Enclosing the natural occupation numbers of diketene

Diketene, C₄H₄O₂, has the SMILES C=C1CC(=O)O1, whose order numbers its heavy atoms. The conformer taken has these (x, y, z) in Å and their images under x → −x: C1 (0, 0.61, −1.69), C2 (0, 0.30, −0.40), C3 (0, −0.91, 0.50), C4 (0, 0.16, 1.60), O5 (0, 0.23, 2.79), O6 (0, 1.21, 0.68), H on C1 (0, 1.64, −2.02), H on C1 (0, −0.17, −2.44), H on C3 (−0.89, −1.54, 0.48). Ĥ is the Coulomb Hamiltonian of 8 electrons (36 more are frozen) in 8 orbitals: 17a′² 3a″² 18a′² 4a″² of Hartree–Fock (RHF) in cc-pVDZ, and the span of their 4 most occupied MP2 natural virtuals. Its rounded integrals define a finite-basis problem, not the continuum one. Energies are in mEh, with totals counted from E(RHF) = −303.508 Eh. The Fock levels are 17a′ −529 (31% on O6), 3a″ −520 (53% on O5), 18a′ −457 (59% on O5), 4a″ −373 (50% on C1), 5a″ 252 (49% on C2), 6a″ 355 (57% on C4), 19a′ 707 and 20a′ 895. Percentages are uncertified weights of orbitals on atoms and, below, of vectors in excitations i → a of the RHF determinant (only the largest are listed).

ψ is the lowest of 900 ¹A′ states (in Cs), and n₁ ≥ … ≥ n₈ are the eigenvalues of its spin-summed one-electron density matrix. Given sharp floors L under its energy and β under the next level, bound them from the energies E and occupations of trial states φ: Ritz vectors in the Hartree–Fock determinant's Krylov spaces. Bounds are rounded outwards. Widths are taken from the printed bounds; other table entries, intermediate steps and diagnostics use unrounded values.

As an exception, sums of occupations come from their rounded bounds. The margin (±) from Weyl's inequality is rounded up.

The second ¹A′ level (95% 4a″ → 5a″), rounded down, is β = 382. A verified Cholesky factorization of Ĥ − β plus a rank-one term proves that only ψ lies below it (this step needs the whole matrix, and is not timed below). A converged Temple bound gives L ≈ −66.058. By Eckart, the angle between φ and ψ has sin²θ ≤ (E − L)/(β − L). Half of any orbital's occupation is a probability, sin²α, and no measurement separates two states by more than their angle, so α moves by at most θ. By min–max this holds for each n_k.

Krylov 4 lies 0.64408 above L, so θ ≤ arcsin √(0.64408/448.058) ≈ 0.03793. Its n₅ = 0.0540 has α = 0.1650, so ψ's lies between 2 sin²(0.1650 − θ) and 2 sin²(0.1650 + θ), in [0.032, 0.082]. Its n₄ = 1.9462 has α = 1.4060, so ψ's lies between 2 sin²(1.4060 − θ) and 2 sin²(1.4060 + θ), in [1.918, 1.968]. Weyl's inequality with the trace distance gives only n₅ = 0.0540 ± 0.0759, which does not even prove it positive. The last column divides by the uncertified true n₅ = 0.0641.
φ | dimension | ms to find φ | E − L | θ ≤ | true θ (uncertified) | n₄ of φ | of ψ | n₅ of φ | of ψ | width/n₅
RHF | 1 | <0.1 | 66.1 | 0.395 | 0.24 | 2 | [1.705, 2] | 0 | [0, 0.295] | 4.6
Krylov 2 | 2 | 2 | 11.2 | 0.159 | 0.11 | 1.9736 | [1.853, 2] | 0.0260 | [0, 0.146] | 2.3
Krylov 4 | 4 | 3 | 0.644 | 0.0380 | 0.023 | 1.9462 | [1.918, 1.968] | 0.0540 | [0.032, 0.082] | 0.78
Krylov 6 | 6 | 5 | 0.0457 | 0.0101 | 0.0068 | 1.9374 | [1.930, 1.945] | 0.0627 | [0.055, 0.070] | 0.23
Krylov 8 | 8 | 6 | 0.00473 | 0.00325 | 0.0027 | 1.9360 | [1.9336, 1.9383] | 0.0641 | [0.0618, 0.0664] | 0.072
Krylov 12 | 12 | 8 | 0.000101 | 0.000474 | 0.00030 | 1.9359 | [1.93557, 1.93625] | 0.0641 | [0.06381, 0.06449] | 0.011

With Krylov 12's θ ≤ 0.000474:
occupation | φ's natural orbital | in φ | α | in ψ
n₁ | 100% 17a′ | 1.99657 | 1.52940 | [1.99649, 1.99666]
n₂ | 100% 18a′ | 1.98480 | 1.48350 | [1.98463, 1.98497]
n₃ | 96% 3a″ | 1.96688 | 1.44175 | [1.96663, 1.96713]
n₄ | 96% 4a″ | 1.93591 | 1.39082 | [1.93557, 1.93625]
n₅ | 99% 5a″ | 0.06415 | 0.18006 | [0.06381, 0.06449]
n₆ | 99% 6a″ | 0.03338 | 0.12955 | [0.03313, 0.03363]
n₇ | 87% 19a′ | 0.01452 | 0.08530 | [0.01435, 0.01468]
n₈ | 87% 20a′ | 0.00379 | 0.04354 | [0.00370, 0.00388]

The weak occupations, from n₅ on, add up to [0.1149, 0.1167], while 8 less the others gives [0.1149, 0.1167]. Between 0.02 and 1.98, a common rule for choosing active orbitals, lie n₃ to n₆, and provably no others. Lowering L by 0.1 would widen n₅ to [0.054, 0.076], by 1 to [0.035, 0.102] and by 10 to [0.002, 0.209].

Varying C4–O5 (moving its two sides rigidly), with new orbitals, Krylov 12 gives:
C4–O5 | E − L | β − L | θ ≤ | n₄ of φ | of ψ | n₅ of φ | of ψ
1.00 Å | 0.000175 | 441 | 0.000631 | 1.9383 (4a″) | [1.93783, 1.93871] | 0.0630 (5a″) | [0.06260, 0.06349]
1.19 Å | 0.000101 | 448 | 0.000474 | 1.9359 (4a″) | [1.93557, 1.93625] | 0.0641 (5a″) | [0.06381, 0.06449]
1.40 Å | 0.000108 | 438 | 0.000497 | 1.9360 (4a″) | [1.93569, 1.93640] | 0.0658 (5a″) | [0.06544, 0.06616]
1.60 Å | 0.000474 | 361 | 0.00115 | 1.9367 (4a″) | [1.9358, 1.9375] | 0.0674 (5a″) | [0.0665, 0.0683]
1.90 Å | 0.00264 | 171 | 0.00393 | 1.9377 (4a″) | [1.9349, 1.9405] | 0.0644 (19a′) | [0.0616, 0.0672]

So n₅ rises at each step up to 1.60 Å.